Lower bounds from smaller clusters, for a biexciton with hole masses 2 and 1 and electron mass 1

Four point charges move in continuous three-dimensional space, with H = Σ pᵢ²/2mᵢ + Σᵢ<ⱼ qᵢqⱼ/rᵢⱼ and ħ = 1. Particles 1 to 4 have charges +1, +1, −1, −1 and masses 2, 1, 1, 1. E is the bottom of the spectrum, at zero total momentum, with identical particles symmetric in space. Labels such as 13 name groups of particles. Bound E by splitting H.

Bounds are rounded outwards (lower ones down, upper ones up). Gaps, and percentages of them, come from the printed numbers.

If H is split into pieces, E is at least the sum of their ground energies. An attraction −g/r with kinetic energy νk²/2, where the momentum k is conjugate to the separation, has the ground energy −g²/(2ν). An isolated pair has ν = 1/mᵢ + 1/mⱼ:
attracting pairs | g | ν | energy alone
13, 14 | 1 | 1.5 | −1/3
23, 24 | 1 | 2 | −0.25

Drop the repulsions (12, 34) and divide each particle's kinetic energy equally among its attractions. Rounded down, the pairs get ν₁₃ = ν₁₄ = 0.75; ν₂₃ = ν₂₄ = 1, so E ≥ −½[2 × 1/0.75 + 2 × 1/1] ≥ −2.3334. Better, particle 1 gives 0.5 to 13 and 0.5 to 14; 2 gives 0.5 to 23 and 0.5 to 24; 3 gives 0.62 to 13 and 0.38 to 23; 4 gives 0.62 to 14 and 0.38 to 24. Then ν₁₃ = ν₁₄ = 0.87; ν₂₃ = ν₂₄ = 0.88, and E ≥ −½[2 × 1/0.87 + 2 × 1/0.88] ≥ −2.2858.

At zero total momentum p₁ can be eliminated, and any combination Σcₙpₙ with cⱼ − cᵢ = 1 (and c₁ = 0) is conjugate to the separation of i and j. A semidefinite program picks
k₁₃ = 0.472p₂ + p₃ + 0.28p₄, ν₁₃ = 1.167
k₁₄ = 0.472p₂ + 0.28p₃ + p₄, ν₁₄ = 1.167
k₂₃ = −0.603p₂ + 0.397p₃ − 0.144p₄, ν₂₃ = 1.347
k₂₄ = −0.603p₂ − 0.144p₃ + 0.397p₄, ν₂₄ = 1.347
To three decimals, Σνk² is 1.5p₂² + 1.499p₃² + 1.499p₄² + 0.999p₂·p₃ + 0.999p₂·p₄ + 0.999p₃·p₄, and twice the kinetic energy is 1.5p₂² + 1.5p₃² + 1.5p₄² + p₂·p₃ + p₂·p₄ + p₃·p₄. Unrounded, the latter minus the former is positive semidefinite. So E ≥ −½[2 × 1/1.167 + 2 × 1/1.347] ≥ −1.5993.

A triple can also keep part of a repulsion. Each takes a positive part of the kinetic form, which fixes its three ν (rounded here, with their shares of the isolated values; the rest of each is spent in triples that lack that pair). Its energy is at least inf (hφ)/φ for its Hamiltonian h and any φ > 0 (Barta). Here log φ is a polynomial of 255 terms in compactified distances, and Bernstein expansions verify the infimum. With optimized shares:
134: potential −0.56/r₁₃ − 0.56/r₁₄ + 0.63/r₃₄, with ν₁₃ = 0.7461 (50%), ν₁₄ = 0.7461 (50%), ν₃₄ = 0.1929 (9.6%). Its pair 13 alone would have −0.2102, and the triple is above −0.21281.
234: potential −0.4/r₂₃ − 0.4/r₂₄ + 0.37/r₃₄, with ν₂₃ = 0.7886 (39%), ν₂₄ = 0.7886 (39%), ν₃₄ = 0.0682 (3.4%). Its pair 23 alone would have −0.1014, and the triple is above −0.12151.
123 (and likewise 124): potential −0.44/r₁₃ − 0.6/r₂₃ + 0.5/r₁₂, with ν₁₃ = 0.7166 (48%), ν₂₃ = 1.1090 (55%), ν₁₂ = 0.1217 (8.1%). Its pair 23 alone would have −0.1623, and the triple is above −0.17296.
So E ≥ −0.21281 − 0.12151 − 2 × 0.17296 ≥ −0.6803.

Alternatively, keep all six forces. At each distance R of its nuclei, a hydrogen molecule's electrons lie above the clamped curve W(R), which includes 1/R and is bounded below separately. Let −ε(s) be the resulting lower bound on the nuclear motion sk²/2 + W, so that ε(0) = 1.1746. Let 3 and 4 play the molecule's electrons, with an inverse mass of at least a = 1, and keep only the relative motion of 1 and 2, whose inverse masses, rounded down, add up to ν = 1.5. Scaling gives s = ν/a ≥ 1.5, and E ≥ −ε/a = −1.0118/1 ≥ −1.0118. Better, give a share θ of the whole potential to this molecule, with a = 0.99, and the rest to a second, of opposite charges, in which 1 and 2 play the electrons, with inverse mass b = 0.5. What is left lets the nuclei vibrate with s = (1.5 − 2b)/a ≥ 0.5 and (2 − 2a)/b ≥ 0.04. So E ≥ −1.0194θ²/a − 1.1181(1 − θ)²/b, whose maximum, near θ = 0.685, is at least −0.7051. The value ε = 1.0118 isn't set by the well, but is all that is proved about W beyond R = 170.

From above, 200 correlated Gaussians give E ≤ −0.6030, in ball arithmetic. Relative to that energy:
pieces | E ≥ | gap | seconds
pairs, equal shares | −2.3334 | 287% | –
pairs, tuned shares | −2.2858 | 279% | –
pairs, mixed momenta | −1.5993 | 165% | 0.02
triples | −0.6803 | 13% | 71
one hydrogen molecule | −1.0118 | 68% | –
two hydrogen molecules | −0.7051 | 17% | –
Thus −0.6803 ≤ E ≤ −0.6030, from the row for triples. Triples close 92% of the gap that pairs leave.

The rest is uncertified. The triples' own trial energies add up to −0.6751, so up to about 6.7% of their gap comes from bounding them, and the rest from the splitting. With the repulsions dropped, the best triples would give about −1.55. In the Gaussian state the repulsion is 0.260 (12) and 0.260 (34), or 52% of the pairs' gap of 0.9963. Each triple's mean in that state exceeds its bound. The last column is the loss, relative to |E|, of the best splitting without that triple and its copies.
triple | mean | excess, over all copies | loss without it
134 | −0.19218 | 0.02063 | 23%
234 | −0.10307 | 0.01844 | 15%
123 (×2) | −0.15392 | 0.03808 | 63%

The relaxations' optimal ⟨1/r⟩, beside the Gaussian state's:
pairs | coupling | pairs' optimum | triples' optimum | Gaussians
12 | +1 | dropped | 0.25 | 0.260
13, 14 | −1 | 0.857 | 0.51 | 0.480
23, 24 | −1 | 0.742 | 0.41 | 0.383
34 | +1 | dropped | 0.23 | 0.260